Bound states of a waveguide link with two leads

· · · · A · ·
· · · · B · ·
· · · C D · ↑
· E · F G H I
· J K L · · ·
← M · N · · ·

The lettered columns are 3, 2, 3, 3, 3 and 3 wide, and the rows, from the top, 3, 2, 2, 3, 2 and 3 high. Each arrow continues its row or column to infinity. With hard walls, bound the eigenvalues λₙ of −∇² below the continuum.

Bounds are rounded outwards (lower ones down, upper ones up). Gaps and binding energies come from the printed numbers.

The leads are 3 wide, so the continuum's edge is π²/9 = 1.096623. Cutting off the leads and separating these pieces, with Neumann conditions on all sides that aren't entirely wall, can only lower any level that lies below the edge:

piece | size | hard on | levels/π²
AB | 3×5 | left, right, top | too high: (1/3)² + (1/10)² = 109/900
CF | 3×5 | left, top | (1/6)² + (1/10)² = 17/450; too high: (1/6)² + (3/10)² = 53/450
DG, JM | 3×5 | bottom | 0 + (1/10)² = 1/100; 0 + (3/10)² = 9/100; too high: (1/3)² + (1/10)² = 109/900
E | 3×3 | left, right, top | too high: (1/3)² + (1/6)² = 5/36
H | 3×3 | bottom, top | too high: 0 + (1/3)² = 1/9
I | 3×3 | right, bottom | (1/6)² + (1/6)² = 1/18; too high: (1/6)² + (1/2)² = 5/18
K | 2×2 | bottom, top | too high: 0 + (1/2)² = 1/4
LN | 3×5 | right, bottom | (1/6)² + (1/10)² = 17/450; too high: (1/6)² + (3/10)² = 53/450

With seven values below 1/9, at most seven levels lie there. Hard walls around CDFG (6×5, with 61/900) prove at least one.

Cut each lead off. A hard wall at the cut raises the levels. A Robin wall with the coefficient κ = √(t − ε), where t is that lead's threshold, can only lower any level that lies below the energy ε. With ε at the edge, finite elements (Lehmann–Goerisch from below, Ritz from above) bracket the count:

lead kept, in widths | Robin levels ≥ | hard levels ≤ | count | time
0 | 0.5508, 0.8699, 0.9139, 1.034, 1.259 | 0.5511, 1.027, 1.111 | 2 to 4 | 0.4 s
1/2 | 0.5509, 0.9439, 0.9836, 1.037, 1.249 | 0.5510, 1.007, 1.025, 1.097 | 3 to 4 | 0.5 s
3/2 | 0.5509, 0.9662, 1.003, 1.043, 1.184 | 0.5510, 0.9734, 1.011, 1.053, 1.257 | 4 | 0.5 s

Putting ε at each level gives the lower bounds below, and trial tails that decay at the rate κ give the upper ones. Binding is the edge minus the upper bound.

n | κ | lower | upper | binding/edge | gap/binding
1 | 0.7386 | 0.550935 | 0.550941 | 49.8% | 0.0011%
2 | 0.3562 | 0.969619 | 0.969642 | 11.6% | 0.018%
3 | 0.299 | 1.00712 | 1.00714 | 8.16% | 0.022%
4 | 0.2235 | 1.04661 | 1.04665 | 4.56% | 0.080%

So exactly four levels lie below the edge. The maps give the trial probabilities in percent (uncertified), with the sign of ψ, or ± where both signs matter.

n = 1, with under 1% in the leads:
 ·  ·  · <1  ·  ·
 ·  ·  ·  1  ·  ·
 ·  · 11 19  ·  ·
<1  · 31 35  1 <1
<1 <1  2  ·  ·  ·
<1  · <1  ·  ·  ·

n = 2, with 17% in the leads:
  ·   ·   ·  <1   ·   ·
  ·   ·   ·  <1   ·   ·
  ·   ·  <1  <1   ·   ·
 +7   ·  <1  <1  <1  <1
+31  +1  +1   ·   ·   ·
+43   ·  <1   ·   ·   ·

n = 3, with 15% in the leads:
  ·   ·   ·  <1   ·   ·
  ·   ·   ·  +1   ·   ·
  ·   ·  −1  +3   ·   ·
 <1   · −13  +7 +19 +27
 <1  <1 −10   ·   ·   ·
 +1   ·  −3   ·   ·   ·

n = 4, with 16% in the leads:
  ·   ·   ·  −1   ·   ·
  ·   ·   ·  −4   ·   ·
  ·   ·  <1 −10   ·   ·
 <1   · +15  ±4  +4 +19
 <1  +1 +20   ·   ·   ·
 <1   ·  +6   ·   ·   ·